Three spinless fermions in a quartic double well, in one dimension

Three spinless fermions (ħ = m = 1) move in the continuum on the whole line, in the potential v(x) = 0.1x⁴ − 0.2x². They have the Rydberg-dressed repulsion w(r) = 1/[1 + r⁶]. E is the lowest level, and E′ the second level.

Bounds, including those on v and orbital energies, are rounded outwards (lower ones down, upper ones up). Tabulated gaps come from the printed numbers.

Cutting the line at ±5 with Neumann conditions can only lower E, and v ≥ 57.500 outside. With one, two or three particles out there, their repulsion dropped and the rest bounded as below, the energy is at least 1.072 + 57.500 = 58.572, 0.169 + 2 × 57.500 = 115.169 or 3 × 57.500 = 172.500. So a lower bound for |x| < 5 holds on the whole line, up to 58.572.

Inside the cuts, orbitals 1 to 6 have energies of at least 0.169, 0.776, 1.735, 2.852, 4.105, 5.471. Dropping w gives E ≥ 0.169 + 0.776 + 1.735 = 2.680.

A preliminary trial state gives E ≤ 3.23. Bazley's inequality w ≥ P[P(w + c)⁻¹P]⁻¹P − c holds for any projection P and shift c > 0. If P keeps the orbital products with energy under the cutoff 3.23 + 3c, all others stay at or above 3.23, and a finite matrix gives the bound. Projected singly, the pairs in the orbitals (1,2,3), even or odd under exchange, would trade means for harmonic means:
pair | number | ⟨w⟩ | 1/⟨1/(w + 0.15)⟩ − 0.15
(1,2) odd | 1 | 0.412 − 0.264 ≈ 0.148 | 0.056
(1,3) odd | 1 | 0.380 − 0.157 ≈ 0.223 | 0.089
(2,3) odd | 1 | 0.381 − 0.165 ≈ 0.216 | 0.065
First order is about 2.680 + 0.148 + 0.223 + 0.216 ≈ 3.267. The cutoff 3.68 keeps one state and gives 2.914. The best trial state's main configurations in the first eight orbitals have these uncertified weights.
orbitals | energy | in that matrix's lowest state | in the best trial state
(1,2,3) | 0.169 + 0.776 + 1.735 = 2.680 | 1.0000 | 0.9827
(1,3,4) | 0.169 + 1.735 + 2.852 = 4.756 | left out | 0.0121
(1,2,5) | 0.169 + 0.776 + 4.105 = 5.050 | left out | 0.0032
(1,4,5) | 0.169 + 2.852 + 4.105 = 7.126 | left out | 0.0006
(3,4,5) | 1.735 + 2.852 + 4.105 = 8.692 | left out | 0.0004
(2,3,5) | 0.776 + 1.735 + 4.105 = 6.616 | left out | 0.0003
(2,4,6) | 0.776 + 2.852 + 5.471 = 9.099 | left out | 0.0002
all others | – | under 0.0005 | 0.0005

Rayleigh–Ritz with walls at ±5 gives upper bounds, and gaps are relative to w's effect, 0.540.
c | cutoff | Neumann states | lower | upper | gap | time
0.15 | 3.68 | 1 | 2.91 | 3.27 | 67% | 40 ms
0.7 | 5.33 | 4 | 3.12 | 3.24 | 22% | 50 ms
1.5 | 7.73 | 10 | 3.196 | 3.229 | 6.1% | 50 ms
3 | 12.23 | 34 | 3.2174 | 3.2213 | 0.72% | 50 ms
5 | 18.23 | 90 | 3.21969 | 3.22043 | 0.14% | 60 ms
10 | 33.23 | 365 | 3.22013 | 3.22035 | 0.041% | 0.15 s
20 | 63.23 | 1599 | 3.220282 | 3.220294 | 0.0022% | 2.3 s
At the fixed cutoff 33.23, c = 0.5 gives 3.21797, c = 5 gives 3.21994, c = 10 gives 3.22013 and c = 11 gives only the omitted states' 33.23 − 3 × 11 = 0.23. Altogether 3.220282 ≤ E ≤ 3.220294. Even without w, the enclosures of the orbital energies would leave a gap of 4.6×10⁻⁶.

The same method encloses the other states.
state | bound without w (inside the cuts) | main orbitals and weight | lower | upper | minus E
second level | 3.797 | (1,2,4), 98% | 4.402089 | 4.402123 | [1.181795, 1.181841]
third level | 4.756 | (1,3,4), 96% | 5.400312 | 5.400348 | [2.180018, 2.180066]

Other repulsions give:
w | E | E′ − E
0.1/[1 + r⁶] | [2.73996, 2.73998] | [1.12404, 1.12408]
0.25/[1 + r⁶] | [2.82527, 2.82531] | [1.13408, 1.13415]
0.5/[1 + r⁶] | [2.96259, 2.96266] | [1.15040, 1.15056]
1.5/[1 + r⁶] | [3.45692, 3.45736] | [1.21099, 1.21194]